Ground-state phase diagram of the hard-core lattice gas on the lattice of corner-sharing octahedra

The infinite lattice of corner-sharing octahedra consists of the integer points (x, y, z) with exactly one odd coordinate, with metric R² = x² + y² + z². Each site has an occupation n = 0 or 1, and H = Σ V nᵢnⱼ − Σ μ nᵢ, counting each pair once, with couplings labelled by symmetry class. No two particles may form a pair of class 1.

class | R² | example | pairs per site
1 | 2 | (1,0,0) to (0,1,0) | 4
2′ | 4 | (−1,0,0) to (1,0,0), ends share 4 class-1 neighbours | 1
3 | 6 | (2,1,0) to (0,0,1) | 8

Bound the ground-state energy per site, E₀, for all real V₂′, V₃ and μ.

With spatial averages θ = ⟨n⟩ and P = ⟨nᵢnⱼ⟩, the energy per site is E = −μθ + V₂′P₂′ + 8V₃P₃. An inequality that holds in every state of a small cluster can be averaged over all the cluster's symmetry images. That makes it a linear constraint on these moments in any configuration, periodic or not. Below, a, b, c, … are the values on a cluster's sites, in order, and brackets give the classes of their pairs.

On the pair a (−1,0,0), b (1,0,0) [in class 2′], L₁ = ⟨b(1−a)⟩ = θ − P₂′ ≥ 0.
On the triangle a (2,1,0), b (1,2,0), c (0,0,1) [ab excluded; ac, bc in class 3], the integer N = a+b−c has ⟨N⟩ = θ and ⟨N²⟩ = 3θ − 4P₃, so N(N−1) ≥ 0 gives L₂ = θ − 2P₃ ≥ 0.
On the regular octahedron a (0,0,−1), b (0,−1,0), c (−1,0,0), d (1,0,0), e (0,1,0), f (0,0,1) [ab, ac, ad, ae, bc, bd, bf, ce, cf, de, df, ef excluded; af, be, cd in 2′], N = a+b+c+d+e+f has ⟨N⟩ = 6θ and ⟨N²⟩ = 6θ + 6P₂′, so (N−1)(N−2) ≥ 0 gives L₃ = 1 − 6θ + 3P₂′ ≥ 0.
On a (0,0,−1), b (−1,−2,0), c (1,−2,0), d (−2,−1,0), e (0,−1,0), f (2,−1,0), g (−1,0,0), k (1,0,0), l (−2,1,0), m (0,1,0), o (2,1,0), p (−1,2,0), r (1,2,0), s (0,−2,1), t (−2,0,1), u (0,0,1), v (2,0,1), w (0,2,1), β (0,−1,2), γ (−1,0,2), ζ (1,0,2), η (0,1,2), add these lines, whose means follow the arrows:
  4(a + u) + 2(b + c + d + f + l + o + p + r) + s + t + v + w + β + γ + ζ + η → 32θ
  8au + 4(bc + dl + fo + pr) + 2(em + gk) → 28P₂′
  −(et + ev + eγ + eζ + gs + gw + gβ + gη + ks + kw + kβ + kη + mt + mv + mγ + mζ) − 2(bβ + cβ + dγ + fζ + lγ + oζ + pη + rη) − 4(ab + ac + ad + af + al + ao + ap + ar + bu + cu + du + fu + lu + ou + pu + ru) → −96P₃
  eη + gζ + kγ + mβ − (as + at + av + aw) → 0, in a further class 4, with R² = 8
  2(bf + bl + cd + co + dp + fr + lr + op) + aβ + aγ + aζ + aη − (ew + gv + kt + ms) − 2(bm + cm + dk + ep + er + fg + go + kl) → 0, in a further class 5, with R² = 10
Over 6,116 allowed states the least sum is 0, so L₄ = 8θ + 7P₂′ − 24P₃ ≥ 0.
On a cluster of 22 sites, optimized weights (not listed), checked on all 6,116 allowed states, give L₅ = 14θ + 9P₂′ − 40P₃ ≥ 0.

These, with the obvious P₂′ ≥ 0 and P₃ ≥ 0, enclose a polytope with 7 vertices. As E is linear, its least value at a vertex bounds E₀ from below.

vertex | k with Lₖ = 0 | θ | P₂′ | P₃ | E
I | 1, 3 | 1/3 | 1/3 | 0 | (V₂′ − μ)/3
II | 1, 2, 4, 5 | 0 | 0 | 0 | 0
III | 1, 2, 3 | 1/3 | 1/3 | 1/6 | (V₂′ + 4V₃ − μ)/3
IV | 3 | 1/6 | 0 | 0 | −μ/6
V | 3, 4 | 1/6 | 0 | 1/18 | (8V₃ − 3μ)/18
VI | 2, 3, 5 | 1/4 | 1/6 | 1/8 | (2V₂′ + 12V₃ − 3μ)/12
VII | 3, 4, 5 | 4/21 | 1/21 | 13/168 | (V₂′ + 13V₃ − 4μ)/21

Periodic structures realize these:
I: particles only where y ≡ 1 mod 2 (3-site cell, space group P4/mmm).
II: the empty lattice.
III: particles only where 2x + z ≡ 0 mod 4 (6-site cell, space group P4₂/mmc).
IV: particles only at (1,0,0), with periods (2,2,0), (2,0,2), (0,2,2) (6-site cell, space group I4/mmm).
V: particles only where 5x + 3y + z ≡ 1 mod 12 (18-site cell, space group C2/m).
VI: particles only at (0,0,−1), (2,1,0), (0,3,0), (0,0,1), (1,2,2), (3,2,2), with periods (4,0,0), (2,4,0), (2,0,4) (24-site cell, space group I4/mcm).

No structure was found for VII, so the bounds do not meet everywhere. At μ = −1, V₂′ = 3, V₃ = −1, for example, VII and V give −2/7 ≤ E₀ ≤ −5/18, a gap of 0.49% of the range of the realized vertices' energies, −5/18 to 4/3. A realized vertex is a ground state wherever no adjacent vertex (in brackets) is lower:
I: μ ≥ V₂′ (II), V₃ ≥ 0 (III), μ ≥ 2V₂′ (IV).
II: V₂′ ≥ μ (I), V₂′ + 4V₃ ≥ μ (III), μ ≤ 0 (IV), 8V₃ ≥ 3μ (V), 2V₂′ + 12V₃ ≥ 3μ (VI), V₂′ + 13V₃ ≥ 4μ (VII).
III: V₃ ≤ 0 (I), μ ≥ V₂′ + 4V₃ (II), μ ≥ 2V₂′ + 4V₃ (VI).
IV: 2V₂′ ≥ μ (I), μ ≥ 0 (II), V₃ ≥ 0 (V).
V: 3μ ≥ 8V₃ (II), V₃ ≤ 0 (IV), 6V₂′ + 22V₃ ≥ 3μ (VII).
VI: 3μ ≥ 2V₂′ + 12V₃ (II), 2V₂′ + 4V₃ ≥ μ (III), 5μ ≥ 10V₂′ + 32V₃ (VII).

The last table starts from the box in which each moment has its own range, and admits the Lₖ by cluster size. It counts the region's vertices and those that a structure realizes. The searches whose results were kept took 0.8 s.

inequalities | vertices | realized | relative volume
none | 8 | 1 | 455
up to 2 sites | 6 | 1 | 228
up to 3 sites | 5 | 1 | 75.9
up to 6 sites | 5 | 4 | 1.05
up to 22 sites | 7 | 6 | 1.00